A two-dimensional donor with mass ratio 2, odd in x: finding a lower bound with a short, complete proof

An electron moves in the xz plane at distance r from a charge 1 fixed at the origin, and at distance ρ from the z axis. Its mass is 2 along z and 1 across, so throughout, the z terms of ∇² and of products of gradients are divided by 2. E is the lowest level that is odd in x. In the crystal's effective atomic units
  H = −∇²/2 + V, with V = −1/r.
A large variational calculation gives a computed E, which guides the searches but is not used in the proofs. The task is to prove a lower bound without a basis set, and to find an upper bound.

The configurations are 0 ≤ ρ ≤ r. The lowest state is unique and has no nodes beyond those that its symmetry forces, so it is χ times a function of r and ρ², where χ = x. As ∇²χ = 0, ∇²(χf) = χΔf, where Δf = ∇²f + 2∇χ·∇f/χ. Then, off the axis,
  |∇r|² = 1/2 + ρ²/(2r²), |∇ρ|² = 1, ∇r·∇ρ = ρ/r, Δr = 3/r − ρ²/(2r³), Δρ = 2/ρ.

The local energy of φ = χ exp(−S) is
  W = Hφ/φ = V + ΔS/2 − |∇S|²/2.
For any state ψ of this form, integration by parts gives ⟨ψ|H − W|ψ⟩ = ∫|∇ψ − ψ∇φ/φ|²/2 ≥ 0, so E ≥ inf W (Barta's inequality). Here S must be finite inside the region. It may have cusps, but no kink across a line, which would add a delta function to W. To be checked by hand, the proof must be short, so allow at most 25 terms in the numerator of W minus a constant, as one fraction in r and ρ. Limits are for ε → 0⁺. Proved bounds are rounded outwards, the window comes from the printed bounds, and its percentage is rounded up.

A beam search adds simple terms to S one at a time, within that limit, with constants sized from the variational calculation. At each step it keeps up to three forms of S, judged by their gap to the computed E and the length of the numerator, and in all it tries about 80. The steps below retrace the start of the winning form, and show in hindsight that all but the last fall short of the final bound. Each new term is compared with others that are picked afterwards, from those that do clearly worse, or from the best few of those that are too long for the search.

Start with S = αr, for which
  W = (3α − 2)/(2r) − αρ²/(4r³) − α²/4 − α²ρ²/(4r²).
A search over simple configurations finds a few that bound inf W from above.
  At r = ε, ρ = ε (at the origin, perpendicular to the axis), εW tends to C₁ = 5α/4 − 1, which must not be negative.
  At r = 1/ε, ρ = 1/ε (far away, perpendicular to the axis), W tends to W₁ = −α²/2.
So inf W ≤ W₁ + C₁/2 = −α²/2 + 5α/8 − 1/2 = −39/128 − (8α − 5)²/128. Whatever the coefficients, that is at most −0.304.

Some candidates for a term βf, with all the coefficients optimized (computed):
  f | terms in the numerator | best β | inf W
  r²ρ²/(20 + r²) | 29 | no gain (meaning under about 1% of what is left to gain)
  ρ⁴/(1 + r)³ | 35 | −0.33 | −0.318
  r²/(5 + r²) | 20 | no gain
  ρ⁶/r⁵ | 12 | −0.025 | −0.302
  ρ⁴/r³ | 10 | −0.047 | −0.295
  ln(3 + r) | 8 | no gain
  ρ²/r | 7 | −0.095 | −0.290
Another candidate within the limit, ρ²/(1 + r), does better at this step. But the winning form has f = ρ²/r, for which Δf = 6/r − 6ρ²/r³ + 3ρ⁴/(2r⁵), so that S = αr + βρ²/r.
The winning form has one more term, ρ²/(1 + r), which raises inf W to about −0.274 (computed). But no short proof is found beyond this step, so stop here.
This step's optimum has α ≈ 0.857 and β ≈ −0.0952. To leave room to round the coefficients, aim for E ≥ −0.294. The best bound proved along the way is E ≥ −0.276, with S = 19r/20 − ρ²/(10r) − 11ρ²/(100(1 + r)), but its proof is not short enough to check by hand.

Round the coefficients to fractions one at a time, optimizing the rest again. Repeat with larger denominators, and keep the shortest proof found. With S = 43r/50 − 19ρ²/(200r),
  ∂S/∂r = 43/50 + 19ρ²/(200r²)
  ∂S/∂ρ = −19ρ/(100r)
  ΔS = 201/(100r) + 7ρ²/(50r³) − 57ρ⁴/(400r⁵)
Multiply W + 0.294 by D = 160000r⁶, which is positive, one part at a time:
  D(V + 0.294) = 47040r⁶ − 160000r⁵
  DΔS/2 = 160800r⁵ + 11200r³ρ² − 11400rρ⁴
  D|∇S|²/2 = (172r² + 19ρ²)²(r² + ρ²) − 152r²ρ²(172r² + 19ρ²) + 2888r⁴ρ²
    = 29584r⁶ + 12864r⁴ρ² + 4009r²ρ⁴ + 361ρ⁶
  N = D(W + 0.294) = 800r⁵ + 11200r³ρ² − 11400rρ⁴ + 17456r⁶ − 12864r⁴ρ² − 4009r²ρ⁴ − 361ρ⁶
Take out factors that can't be negative in any configuration:
  N = (200r³ + 11400rρ² + 17234r⁴ + 4370r²ρ² + 361ρ⁴)(r² − ρ²) + 600r⁵ + 222r⁶
In the final forms, every term is a product of squares and of factors that are nonnegative in the allowed ranges, so W ≥ −0.294 everywhere, and E ≥ −0.294.

For an upper bound, try ψ = χP exp(−S), with S = αr and P a polynomial. With the parameters optimized (computed), a constant polynomial gives −0.2540.
For one more term in it, eight candidates are tried. The best, and a few of those that do clearly worse, would give:
  ρ⁴: −0.2543
  rρ²: −0.2548
  r: −0.2540
  ρ²: −0.2589
Keep ρ².

Take S = r and P = 9 + ρ². By the variational principle E ≤ ⟨WP² + |∇P|²/2⟩/⟨P²⟩, where ⟨X⟩ is the mean of X with weight |χ|² exp(−2S). Here
  W = V + ΔS/2 − |∇S|²/2 = 1/(2r) − ρ²/(4r³) − 1/4 − ρ²/(4r²)
  P² = 81 + 18ρ² + ρ⁴
  |∇P|²/2 = 2ρ²
Averaged over directions with weight |χ|², ρ² → 3r²/4, ρ⁴ → 5r⁴/8 and ρ⁶ → 35r⁶/64. The radial integral has the weight r³, with r from 0 to ∞. Every integrand is then a polynomial times an exponential, and ∫rⁿ exp(−kr) = n!/kⁿ⁺¹. This gives ⟨1/r⟩ = 2/3, ⟨ρ²/r³⟩ = 1/2, ⟨ρ²/r²⟩ = 3/4, ⟨ρ²/r⟩ = 3/2, ⟨ρ⁴/r³⟩ = 5/4, ⟨ρ⁴/r²⟩ = 25/8, ⟨ρ²⟩ = 15/4, ⟨ρ⁴/r⟩ = 75/8, ⟨ρ⁶/r³⟩ = 525/64, ⟨ρ⁶/r²⟩ = 3675/128 and ⟨ρ⁴⟩ = 525/16.
With the exact means, ⟨P²⟩ = 2901/16 and ⟨WP² + |∇P|²/2⟩ ≈ −46.869, which proves E ≤ −0.2584.

Together, −0.294 ≤ E ≤ −0.2584, a window of 0.0356. The continuum for this symmetry starts at 0, so the state is bound, and the window is at most 14% of its binding energy.